A two-dimensional donor in a disc with a magnetic field: Temple and Lehmann bounds

In effective atomic units, H = ½(−i∇ + A)² − 2/r acts in the 2D continuum region r < 3, with ψ = 0 at r = 3. The vector potential A_φ = 0.125r describes a uniform field B = 0.25. States go as e^(imφ). Enclose E, the lowest level with m = 1. Levels are counted within that sector.

Bounds, including intermediate ones, are rounded outwards (lower ones down, upper ones up). Gaps and percentages come from the printed numbers.

If E < ρ ≤ E₂, the second level, then (H − E)(H − ρ) ≥ 0. That gives Temple's E ≥ ⟨H⟩ − variance/(ρ − ⟨H⟩) whenever ⟨H⟩ < ρ. Here ½(m/r + A_φ)² = 0.5/r² + 0.125 + 0.0078125r². The terms 0.125 + 0.0078125r² are at least 0.125. Removing the wall at r = 3 lowers every level, to the Coulomb level n = 1 + 3/2 = 5/2, so E₂ ≥ −2²/(2·2.5²) + 0.125 = −0.1950. A share 0.57 of the kinetic energy holds −2/r above its level n = 3/2, −(8/9)/0.57. The other 0.43 sees the empty cavity, whose second level exceeds 2.734, so E₂ ≥ 0.43·2.734 − (8/9)/0.57 + 0.125 ≥ −0.2589. The tangent 2/r ≤ (15/32)/r² + 32/15 turns the empty cavity's Bessel order 1 into 1/4. That function's second positive zero exceeds 5.906, so E₂ ≥ 5.906²/18 − 32/15 + 0.125 ≥ −0.07051. Rounding down, take ρ = −0.1.

Put r = 3x and write the radial function as r f(x). On 0 < x < 1,
  Hf = [−64x f″ − 192f′ − (768 − 144x − 81x³)f]/(1152x).
The measure is x³ dx, and f needs f(1) = 0. The first four basis functions are
  f₁ = 1 − x,  Hf₁ = −(1/2)/x + 19/24 − (1/8)x + (9/128)x² − (9/128)x³
  f₂ = x − x²,  Hf₂ = −(1/6)/x − 2/9 + (19/24)x − (1/8)x² + (9/128)x³ − (9/128)x⁴
  f₃ = x² − x³,  Hf₃ = −4/9 + (1/6)x + (19/24)x² − (1/8)x³ + (9/128)x⁴ − (9/128)x⁵
  f₄ = x³ − x⁴,  Hf₄ = −(5/6)x + (2/3)x² + (19/24)x³ − (1/8)x⁴ + (9/128)x⁵ − (9/128)x⁶
i, j | ⟨fᵢ, fⱼ⟩ | ⟨fᵢ, Hfⱼ⟩ | ⟨Hfᵢ, Hfⱼ⟩
1, 1 | 1/60 | −209/35840 | 99691/8257536
1, 2 | 1/105 | −211/161280 | 238283/24330240
2, 2 | 1/168 | 1037/967680 | 2396533/227082240
1, 3 | 1/168 | 47/322560 | 6054047/681246720
2, 3 | 1/252 | 2257/1330560 | ≈0.0114565484
3, 3 | 1/360 | 2243/1064448 | 942077/69009408
1, 4 | 1/252 | 283/443520 | ≈0.00866085841
2, 4 | 1/360 | 1891/1064448 | ≈0.0122463497
3, 4 | 1/495 | 24449/11531520 | 6773671/442810368
4, 4 | 1/660 | 1501/698880 | ≈0.0176491722

Alone, f₁ has ⟨H⟩ = −627/1792 ≈ −0.350 and variance 0.6019. Subtracting 0.6019/0.25 ≈ 2.41 gives E ≥ −2.76.
The 2×2 secular equation 884736ε² − 839552ε − 828283 = 0 has roots −0.60317 and 1.5522 (rounded up), so E ≤ −0.60317. Lehmann's vector, which maximizes the Temple bound, is near
  f = 3f₁ − 2f₂ = 3 − 5x + 2x²,
  Hf = −(7/6)/x + 203/72 − (47/24)x + (59/128)x² − (45/128)x³ + (9/64)x⁴,
with ⟨H⟩ = −31447/57600 ≈ −0.546 and variance 0.2621. Subtracting 0.2621/0.446 ≈ 0.588 gives E ≥ −1.134.
The 3×3 secular equation ε³ − 5.45170ε² + 1.23049ε + 3.54854 ≈ 0 has roots −0.66757, 1.0483 and 5.0711 (rounded up), so E ≤ −0.66757. Lehmann's vector is near
  f = 6f₁ − 10f₂ + 5f₃ = 6 − 16x + 15x² − 5x³,
  Hf = −(4/3)/x + 19/4 − (47/6)x + (1081/192)x² − (7/4)x³ + (135/128)x⁴ − (45/128)x⁵,
with ⟨H⟩ ≈ −0.6572 and variance 0.098531. Subtracting 0.098531/0.5572 ≈ 0.177 gives E ≥ −0.835.
The 4×4 secular equation ε⁴ − 15.1028ε³ + 47.2607ε² − 5.25228ε − 29.9796 ≈ 0 has roots −0.67553, 1.0430, 3.9426 and 10.793 (rounded up), so E ≤ −0.67553. Lehmann's vector is near
  f = 10f₁ − 25f₂ + 25f₃ − 9f₄ = 10 − 35x + 50x² − 34x³ + 9x⁴,
  Hf = −(5/6)/x + 85/36 − (75/8)x + (3383/192)x² − (1627/128)x³ + (297/64)x⁴ − (153/64)x⁵ + (81/128)x⁶,
with ⟨H⟩ ≈ −0.6750 and variance 0.01196. Subtracting 0.01196/0.575 ≈ 0.0208 gives E ≥ −0.6958.

More polynomials close the gap, which is given relative to Δ = E₂ − E ≈ 1.72:
functions | Ritz upper | Temple with Ritz's vector | Lehmann lower | gap/Δ | seconds
1 | −0.3 | −2.8 | −2.8 | 1.5 | 0.002
2 | −0.60 | −1.40 | −1.12 | 0.30 | 0.002
3 | −0.66 | −0.88 | −0.82 | 0.093 | 0.003
4 | −0.675 | −0.701 | −0.695 | 0.012 | 0.004
6 | −0.676073 | −0.676143 | −0.676113 | 2.3e-5 | 0.007
8 | −0.676074243 | −0.676074288 | −0.676074264 | 1.2e-8 | 0.01

The lower bound that each floor gives, with four functions (the last is min Hψ/ψ for a polynomial with one node):
floor | ρ | Lehmann
free atom | −0.195 | −0.6978
shared kinetic energy | −0.2589 | −0.7013
inverse-square tangent | −0.07051 | −0.6932
local energy | 1.04 | −0.6769
At ρ = −0.1, raising the lower bound from −0.695 to −0.676074264 closes 95% of the 4-function gap.

Local-energy bounds on the lowest level at five values of m:
m | lower | upper
1 | −0.6761 | −0.6760
0 | −7.9993 | −7.9992
−1 | −0.9261 | −0.9260
−2 | 0.0335 | 0.0336
−3 | 0.8489 | 0.8490
So E lies above the lowest levels of m = 0 and −1, and below every level of m = −2 and −3.